Free energy of the lattice gas with at most two particles to a bond on the square lattice with two types of bond

The infinite square lattice has a site at each integer (x,y). Sites that differ by (1,0) share a bond of type 1, and those that differ by (0,1) share a bond of type 2. Each site holds n = 0 to 2 particles, and cᵢⱼ is 1 if nᵢ + nⱼ > 2 and otherwise 0. The Boltzmann weight has a factor (1 − cᵢⱼ) for each bond of type 1, (1/5)^cᵢⱼ for each bond of type 2 and 2^nᵢ for each site. Bound κ = lim Z^(1/N), where Z sums these weights on a rectangle of N sites with free boundaries. The free energy per site is −kT ln κ.

Bounds are rounded outwards (lower ones down, upper ones up), and the gaps between them come from the printed numbers.

Let λₙ and μₙ be the growth factors of Z per row on an open strip and on a cylinder, with rows of n sites along y. Building Z column by column instead uses a matrix S that is symmetric, because the weights are mirror symmetric. Rayleigh's principle for S, with half of a strip as trial vector, gives κ^(n−m) ≥ λₙ/λₘ for odd m < n, and tr Sⁿ gives κⁿ ≤ μₙ for even n (Calkin–Wilf).

Each growth factor is the top eigenvalue of a transfer matrix T. Rows equivalent under spatial symmetry form one class. Entry (i, j) sums the weights of all rows of class j that can follow one of class i. Rows that are forbidden, or that nothing can follow, are left out.

Strip of 1, on 0, 1, 2: T = [1 2 4; 1 2 0; 1 0 0] has the characteristic factor x³ − 3x² − 4x + 8, so λ₁ ≈ 3.4893.
Strip of 2, on 00, 01, 02, 11, 12, 22: 5T = [5 20 40 20 16 16; 5 20 20 20 8 0; 5 10 20 0 0 0; 5 20 0 20 0 0; 5 10 0 0 0 0; 5 0 0 0 0 0] maps (54, 43, 21, 33, 13, 5) to (2918, 2314, 1120, 1790, 700, 270), so 1120/21 ≤ 5λ₂ ≤ 1790/33. Numerically, λ₂ ≈ 10.772.
Cylinder of 2, joined both ways round, on 00, 01, 02, 11, 12, 22: 25T = [25 100 200 100 16 16; 25 100 100 100 8 0; 25 50 100 0 0 0; 25 100 0 100 0 0; 25 50 0 0 0 0; 25 0 0 0 0 0] maps (31, 26, 13, 21, 8, 3) to (8251, 6839, 3375, 5475, 2075, 775), so 775/3 ≤ 25μ₂ ≤ 8251/31. Numerically, μ₂ ≈ 10.488.
Cylinder of 3, on 000, 001, 002, 011, 012, 022, 111, 112, 122, 222: 125T = [125 750 1500 1500 1200 1200 1000 240 96 64; 125 750 1000 1500 800 400 1000 160 32 0; 125 500 1000 500 400 400 0 0 0 0; 125 750 500 1500 400 0 1000 80 0 0; 125 500 500 500 200 0 0 0 0 0; 125 250 500 0 0 0 0 0 0 0; 125 750 0 1500 0 0 1000 0 0 0; 125 500 0 500 0 0 0 0 0 0; 125 250 0 0 0 0 0 0 0 0; 125 0 0 0 0 0 0 0 0 0] maps (246, 216, 98, 190, 78, 35, 168, 61, 22, 8) to (945614, 830614, 376950, 730830, 298350, 133750, 645750, 233750, 84750, 30750), so 133750/35 ≤ 125μ₃ ≤ 84750/22. Numerically, μ₃ ≈ 30.754.

Each eigenvalue lies between a Rayleigh quotient and the largest ratio (Tv)ᵢ/vᵢ of a positive vector (Collatz–Wielandt), and what follows uses those enclosures unrounded, or the exact values. The table takes the best m, and gives the least gap so far in ln κ over the estimated entropy, Δ ≈ 0.733 per site.
n | m | κ ≥ | κ ≤ | gap/Δ | time
2 | 1 | 3.0872 | 3.2385 | 6.5% | <0.01 s
3 | 1 | 3.1084 | – | 5.6% | <0.01 s
4 | 3 | 3.1343 | 3.1416 | 0.32% | <0.01 s
5 | 3 | 3.1353 | – | 0.27% | <0.01 s
6 | 5 | 3.13696 | 3.13755 | 0.026% | <0.01 s
7 | 5 | 3.13706 | – | 0.021% | <0.01 s
8 | 7 | 3.137221 | 3.137275 | 0.0023% | 0.05 s
9 | 7 | 3.137230 | – | 0.0020% | 0.06 s
10 | 9 | 3.1372460 | 3.1372513 | 0.00023% | 0.6 s
11 | 9 | 3.1372469 | – | 0.00019% | 0.7 s
12 | 11 | 3.13724851 | 3.13724905 | 2.3×10⁻⁵% | 10 s

Parity matters here: μ₃^(1/3) = 3.1330 is below κ. The trial vector may also weight the states 0, 1, 2 along each side of the strip: (11, 10, 6) lifts √(λ₃/λ₁) from 3.10844 to 3.13701, and (3, 3, 2) lifts √(λ₅/λ₃) from 3.1353669 to 3.1372398. Strips and cylinders with rows along x give 3.13701 ≤ κ ≤ 3.13753 up to n = 8.

Altogether 1.14334614 ≤ ln κ ≤ 1.14334632. With all weights raised to the powers 1 ∓ 0.001, μ₁₂ gives κ ≤ 3.13596302 and κ ≤ 3.13853605. As ln κ is convex in that power, chords to κ ≥ 3.13724851 bound its slope, the mean log weight per site: 0.40983 ≤ ⟨ln w⟩ ≤ 0.41033. So the entropy has 0.73301 ≤ ln κ − ⟨ln w⟩ ≤ 0.73352.